Rydberg blockade on a king's graph with vacancies (12 atoms), at detuning Δ = 2

12 atoms sit on a square grid of spacing 1 (dots are empty):
  1  2  3  .
  4  5  6  .
  7  8  9  .
 10 11  . 12
A radius of 1.6 blockades 27 pairs. No such pair may be doubly excited. In units of half the Rabi frequency, H = −Σ σˣᵢ − Δk on the allowed configurations, where k counts excited atoms and Δ = 2. Bound the lowest energy E₀.

Bounds, including those on Hψ/ψ, ⟨k⟩ and the cliques' levels, are rounded outwards (lower ones down, upper ones up). Widths come from the printed bounds.

Keeping the blockade only inside the cliques {1,4}, {2,3,5,6}, {7,8,10,11}, {9,12} enlarges the space, which can only lower the energy. Each clique is then a superatom whose drive grows as √size, with lowest level −(2 + √(4 + 4×4))/2 > −3.237 and −(2 + √(4 + 4×2))/2 > −2.733, so E₀ ≥ −2×3.237 − 2×2.733 = −11.94.

Off-diagonal elements are ≤ 0, so E₀ ≥ min Hψ/ψ for any ψ > 0 (Barta). The N(k) configurations with k excitations leave at most F(k) atoms free to be excited. Take ψ = 0.85ᵏ. Then Hψ/ψ (last column) is lowest for an excited set that leaves the most free:
k | N | such a set | its free atoms | F | −k/0.85 − 2k − 0.85F ≥
0 | 1 | {} | {1…12} | 12 | −10.2
1 | 12 | {12} | {1…8,10,11} | 10 | −11.68
2 | 39 | {1,3} | {7…12} | 6 | −11.46
3 | 43 | {1,3,12} | {7,8,10,11} | 4 | −12.93
4 | 14 | {1,3,7,9} | {} | 0 | −12.71
So this ψ gives E₀ ≥ −12.93. From above, ψ = 1.5ᵏ weights the rows by N×2.25ᵏ ≈ 1, 27, 197, 490, 359. The unrounded weights give ⟨k⟩ ≥ 3.097, so E₀ ≤ −(2 + 2/1.5)⟨k⟩ ≤ −10.32.

Now let ψ be any function of k. Barta gives E₀ ≥ −12.45 if every ratio r(k) = ψ(k+1)/ψ(k) has F(k)r(k) ≤ 12.45 − 2k − k/r(k−1). Rounding each down:
  r(0) = 12.45/12 → 1.037
  r(1) = (12.45 − 2 − 1/1.037)/10 → 0.948
  r(2) = (12.45 − 4 − 2/0.948)/6 → 1.056
  r(3) = (12.45 − 6 − 3/1.056)/4 → 0.902
and finally 12.45 − 8 − 4/0.902 ≈ 0.015 ≥ 0. This is a tridiagonal eigenproblem with squared off-diagonals (k+1)F(k) = 12, 20, 18, 16. Rayleigh's upper bound replaces F(k) by its mean (k+1)N(k+1)/N(k), giving 12, 2²×39/12 ≈ 13.0, 3²×43/39 ≈ 9.92, 4²×14/43 ≈ 5.21.

Or each excited atom brings its own factor:
atoms | neighbours | factor | true occupation ≈
12 | 12: {9} | 1.5 | 0.75
1 | 1: {2,4,5} | 1.25 | 0.61
3 | 3: {2,5,6} | 1.38 | 0.55
10 | 10: {7,8,11} | 0.87 | 0.32
11 | 11: {7,8,9,10} | 0.87 | 0.22
2 | 2: {1,3,4,5,6} | 0.28 | 0.005
4 | 4: {1,2,5,7,8} | 1.25 | 0.18
6 | 6: {2,3,5,8,9} | 1.09 | 0.23
7 | 7: {4,5,8,10,11} | 0.87 | 0.15
9 | 9: {5,6,8,11,12} | 1.17 | 0.07
8 | 8: {4,5,6,7,9,10,11} | 0.74 | 0.05
5 | 5: {1,2,3,4,6,7,8,9} | 0.27 | 0.003
Of the 109 configurations, none is worse than the first of these three:
  {2} excited, {7…12} free: −2 − 1/0.28 − 3×0.87 − 0.74 − 1.17 − 1.5 ≥ −11.592
  {2,8,12} excited, none free: −6 − 1/0.28 − 1/0.74 − 1/1.5 ≥ −11.590
  {2,12} excited, {7,8,10,11} free: −4 − 1/0.28 − 1/1.5 − 3×0.87 − 0.74 ≥ −11.589
So E₀ ≥ −11.592, against −12.93 with one factor.

Barta's and Rayleigh's bounds, each optimized separately, with parameters counted after symmetry and widths relative to the 2.9298 that driving provably gains below −8:
  ψ(k), from the two tridiagonal eigenvalues (4 parameters): [−12.4432, −10.3701], 71%
  a factor per excited atom (12 parameters): [−11.5358, −10.8918], 22%
  × a function of k (15 parameters): [−11.3837, −10.8942], 17%
  × a factor per free atom (23 parameters): [−11.0678, −10.9274], 4.8%
  × pair factors at distance 2 in the blockade graph (45 parameters): [−11.0111, −10.9286], 2.8%
  eigenvector (all 109 configurations): [−10.9299, −10.9298]

Eigenvectors also give E₀ ≥ −10.1647 at Δ = 1.75 and −11.7228 at 2.25. By concavity in Δ, the ground state's ⟨k⟩ lies between 4(10.9298 − 10.1647) = 3.0604 and 4(11.7228 − 10.9298) = 3.172. So a measurement finds one of the 14 maximum independent sets with probability ≥ ⟨k⟩ − 3 ≥ 0.0604 (numerically 0.37).